Barta's bound for the XXZ model on an 11-site fragment of the face-centred cubic lattice

For 11 spins 1/2, H = Σ (−SᵢˣSⱼˣ − SᵢʸSⱼʸ − 0.5 SᵢᶻSⱼᶻ) over 20 bonds: the path 7–8–…–11, 1–2, 1–7, 1–8, 2–3, 2–7, 2–8, 3–8, 3–9, 4–5, 4–9, 4–10, 5–6, 5–10, 5–11, 6–10, 6–11. Bound the lowest energy E with total Sᶻ = 1/2, and the step from E to the lowest energy with Sᶻ = 3/2.

Bounds are rounded outwards (lower ones down, upper ones up) unless marked “about”, and the stars' minima are rounded down. Errors and the step's range come from the printed bounds.

Every exchange element is −1/2, though the graph has odd loops, so E ≥ min Hψ/ψ for any ψ > 0 on the 462 configurations with 5 spins down. If a counts antiparallel bonds, ψ = 1 has Hψ/ψ = −2.5 − 0.25a. As a is at most 14 and averages 20×2×5×6/(11×10) = 120/11, −6 ≤ E ≤ −5.227.

Take ψ = tᵃ with t = 1.05. Exchanging an antiparallel bond's spins adds −½t^(the change in a) to the diagonal energy. The worst configuration at each a:
a | configurations | down spins of the worst | Hψ/ψ
14 | 15 | {2,5,6,8,9} | 1 − ½(4 + 7t⁻¹ + t⁻² + 2t⁻³) ≥ −5.651
13 | 72 | {1,5,6,8,9} | 0.75 − ½(2t + 5 + 6t⁻¹) ≥ −5.658
12 | 117 | {1,6,8,9,10} | 0.5 − ½(6t + 6) ≥ −5.650
11 | 102 | {2,3,5,6,8} | 0.25 − ½(t³ + t² + 5t + 3 + t⁻¹) ≥ −5.482
10 | 67 | {1,4,7,9,10} | −½(2t³ + 2t² + 4t + 2) ≥ −5.361
9 | 38 | {1,2,4,5,7} | −0.25 − ½(2t³ + 3t² + 4t) ≥ −5.162
8 | 29 | {3,4,8,9,10} | −0.5 − ½(2t³ + 4t² + 2t) ≥ −4.913
7 | 6 | {2,3,4,8,9} | −0.75 − ½(t⁵ + t³ + 3t² + 2t) ≥ −4.671
6 | 8 | {1,2,6,7,8} | −1 − ½(t⁵ + t³ + 2t² + t + 1) ≥ −4.345
5 | 6 | {1,2,3,8,9} | −1.25 − ½(t⁵ + t³ + t² + t + 1) ≥ −4.044
2 | 2 | {1,2,3,7,8} | −2 − ½(t⁵ + t³) ≥ −3.217
So E ≥ −5.658. Raising t worsens the row a = 12, and lowering it a = 13. Numerically, those values of a hold 33% and 26% of the true state's weight.

For comparison, a star of d bonds with Sᶻ = m has its lowest level at −Δ/4 − ½√((d+1)²/4 + (Δ² − 1)m²) if |m| ≤ (d − 1)/2, where Δ = −0.5 is the zz coupling. Its polarized states, at Δd/4, lie higher. H is half the sum of the stars of 3, 4 and 5 bonds around every site, with the minima 0.125 − 4/4, 0.125 − ½√(2.5² − 0.75×0.5²) and 0.125 − 6/4, so E ≥ ½(−6×0.875 − 3×1.107 − 2×1.375) = −5.6605.

The eigenvector certifies −5.38266 ≤ E ≤ −5.38265. Barta's and Rayleigh's bounds, each optimized, with parameters counted after symmetry and errors relative to that upper end:
  tᵃ (1 parameter): −5.655 (5.1%) and −5.328 (1.0%)
  a factor per bond and site (12 parameters): −5.500 (2.2%) and −5.353 (0.55%)
  + pairs at distance 2 (17 parameters): −5.400 (0.32%) and −5.38256 (0.0017%)
  + all pairs (20 parameters): −5.395 (0.23%) and −5.38257 (0.0015%)
Rayleigh's best t is about 1.127, and at its unrounded value Barta's bound is about −6.0.

With 4 spins down, such functions give [−5.209, −5.18983]. So by them alone the step lies between −5.209 + 5.38257 = 0.17357 and −5.18983 + 5.395 = 0.20517. That sector's eigenvector certifies [−5.19001, −5.19000], and the two eigenvectors narrow the difference to [0.19264, 0.19266].